From density inequalities to an energy bound: U¹³⁺

The uranium ion U¹³⁺ has 79 electrons and a fixed nucleus, with H = Σᵢ(−½∇ᵢ² − 92/rᵢ) + W (continuum, nonrelativistic, atomic units), where W sums 1/rᵢⱼ over 3081 pairs. A state with density ρ has kinetic energy T ≥ K∫ρ^(5/3) with K = 2.235 (Lieb–Thirring, with Frank, Hundertmark, Jex and Nam's constant), and ⟨W⟩ ≥ D(ρ) − C∫ρ^(4/3) with C = 1.68 (Lieb–Oxford), where D is the Hartree energy. Use them to bound U¹³⁺'s lowest energy E.

Bounds are rounded outwards (lower ones down, upper ones up). Gaps and percentages come from the printed numbers.

The Hartree–Fock determinant [Xe] 4f¹⁴ 5d¹⁰ 6s ²S gives E ≤ −25623. It has T = 25623 against K∫ρ^(5/3) = 19069, and a repulsion 424 below its Hartree energy against the allowance C∫ρ^(4/3) = 930 (ρ spherically averaged). So Lieb–Thirring gives away 6554, or 26% of T, and Lieb–Oxford 506.

Without W, Lieb–Thirring gives E ≥ −1.471 × 92² × 79^(1/3) ≥ −53424, where the exact shells give −92²(2/2 + 8/8 + 18/18 + 32/32 + 19/50) ≥ −37073. To keep W, use D(ρ) ≥ ∫Vρ − D(σ), which drops D(ρ − σ) ≥ 0. Here σ is a sum of Gaussians of charges q and radii a, with the potential V = Σq erf(r/a)/r. Then E ≥ 79μ − D(σ) + ∫min[Kρ^(5/3) − Cρ^(4/3) − (92/r − V + μ)ρ], minimized over ρ at each point. With (q, a) = (1.7, 0.0085), (9.6, 0.041), (27.8, 0.13), (39.6, 0.39) and μ = −13, E ≥ −38909. That is still 1836 below the bare shells.

Instead, apply Lieb–Thirring only to a share ε of T, just to tame the concave term, and keep the rest exact. As f(ρ) = εKρ^(5/3) − Cρ^(4/3) ≥ −C²ρ/(4εK), that costs about εT + 79C²/(4εK) = 25623ε + 24.9/ε, which suggests ε ≈ 0.031. The full bound is best at ε = 0.03, which leaves 79 electrons in h = −0.485∇² − 92/r + V − C²/(0.12K), a shift of about 10.5. Then (q, a) = (1.2, 0.0092), (5, 0.036), (14.4, 0.096), (33.3, 0.26), (25.1, 0.67) gives D(σ) ≤ 9472.59 (the unrounded sum of self-energies near 62.4, 277, 862, 1701, 375 and cross terms near 182, 202, 173, 50.7, 792, 716, 211, 1952, 603, 1312) and, per electron, the lower bounds 1s² −3790.29, 2s² −666.39, 2p⁶ −644.16, 3s² −179.02, 3p⁶ −168.35, 3d¹⁰ −148.52, 4s² −57.09, 4p⁶ −52.25, 4d¹⁰ −43.29, 4f¹⁴ −30.98, 5s² −25.51, 5p⁶ −23.66, 5d¹⁰ −20.44, 6s −17.45, so E ≥ −17340.79 − 9472.59 ≥ −26814.

A better line under f is a tangent to its convex envelope g, taken at the local value of σ: f(ρ) ≥ g(σ) + g′(σ)(ρ − σ). For ε = 0.045, g = f above ρ = (C/(2εK))³ = 583, where the determinant has about 22 electrons. Now h = −0.4775∇² − 92/r + V + g′(σ), with (q, a) = (0.16, 0.0048), (1.2, 0.011), (5.1, 0.038), (14.4, 0.098), (33.2, 0.26), (24.8, 0.66). The tables give its terms at a few radii (adding V's parts as rounded), and then its filled levels beside the unscreened ones.

r | σ | V | g′(σ)
0.01 | 92900 | 16 + 96 + 148 + 165 + 144 + 42 = 611 | 242
0.03 | 11900 | 5 + 40 + 125 + 161 + 143 + 42 = 516 | 36.2
0.1 | 1290 | 2 + 12 + 51 + 123 + 137 + 42 = 367 | −4.52
0.3 | 102 | 0.5 + 4.0 + 17.0 + 48.0 + 99.3 + 39.7 = 208.5 | −7.02
1 | 1.56 | 0.2 + 1.2 + 5.1 + 14.4 + 33.2 + 24.0 = 78.1 | −7.02
3 | under 0.001 | 0.05 + 0.40 + 1.70 + 4.80 + 11.07 + 8.27 = 26.29 | −7.02

subshell | electrons | −92²/(1.91n²) | determinant's orbital energy | level ≥
1s | 2 | −4431 | −3724 | −3654.09
2s | 2 | −1108 | −659 | −649.55
2p | 6 | −1108 | −637 | −630.44
3s | 2 | −492 | −174 | −174.15
3p | 6 | −492 | −163 | −164.62
3d | 10 | −492 | −144 | −146.54
4s | 2 | −277 | −50.9 | −53.44
4p | 6 | −277 | −45.9 | −48.92
4d | 10 | −277 | −36.7 | −40.34
4f | 14 | −277 | −23.8 | −28.30
5s | 2 | −177 | −17.2 | −22.11
5p | 6 | −177 | −15.2 | −20.34
5d | 10 | −177 | −11.5 | −17.19
6s | 1 | −123 | −7.57 | −14.07

With D(σ) ≤ 9515.44 (the unrounded sum of self-energies near 2.13, 52.2, 273, 844, 1691, 372 and cross terms near 18.1, 24.0, 26.5, 23.0, 6.78, 175, 198, 173, 50.9, 788, 727, 216, 1941, 604, 1310) and ∫[σg′(σ) − g(σ)] ≤ 327.48, E ≥ −16743.57 − 9515.44 − 327.48 ≥ −26587. Other shares, with σ refitted, give:

ε | constant shift: E ≥ | tangent: E ≥ | gain
0.01 | −27951 | −27946 | 5
0.02 | −26964 | −26904 | 60
0.09 | −27973 | −26787 | 1186
0.2 | −31628 | −27569 | 4059

Evaluating each step in the determinant splits the gap (uncertified):

step | constant, ε = 0.03 | tangent, ε = 0.045
Lieb–Oxford | 506 | 506
Lieb–Thirring on εT | 197 | 295
replacing f by a line | 474 | 152
D(ρ − σ) | 1 | 1
the rest (orbital relaxation, mesh and rounding) | 13 | 10

The pointwise, constant and tangent bounds miss the determinant by 52%, 4.6% and 3.8% of its energy. In the last, Lieb–Oxford causes 52% of the gap. The bound −26587 closes 92% of the bare shells' gap. Onsager's smearing, which needs no share of T, gives the best bound, E ≥ −26033. The pointwise, constant and tangent bounds took 1, 2 and 10 seconds, but the constant one started from the σ of Onsager's bound, which took 9.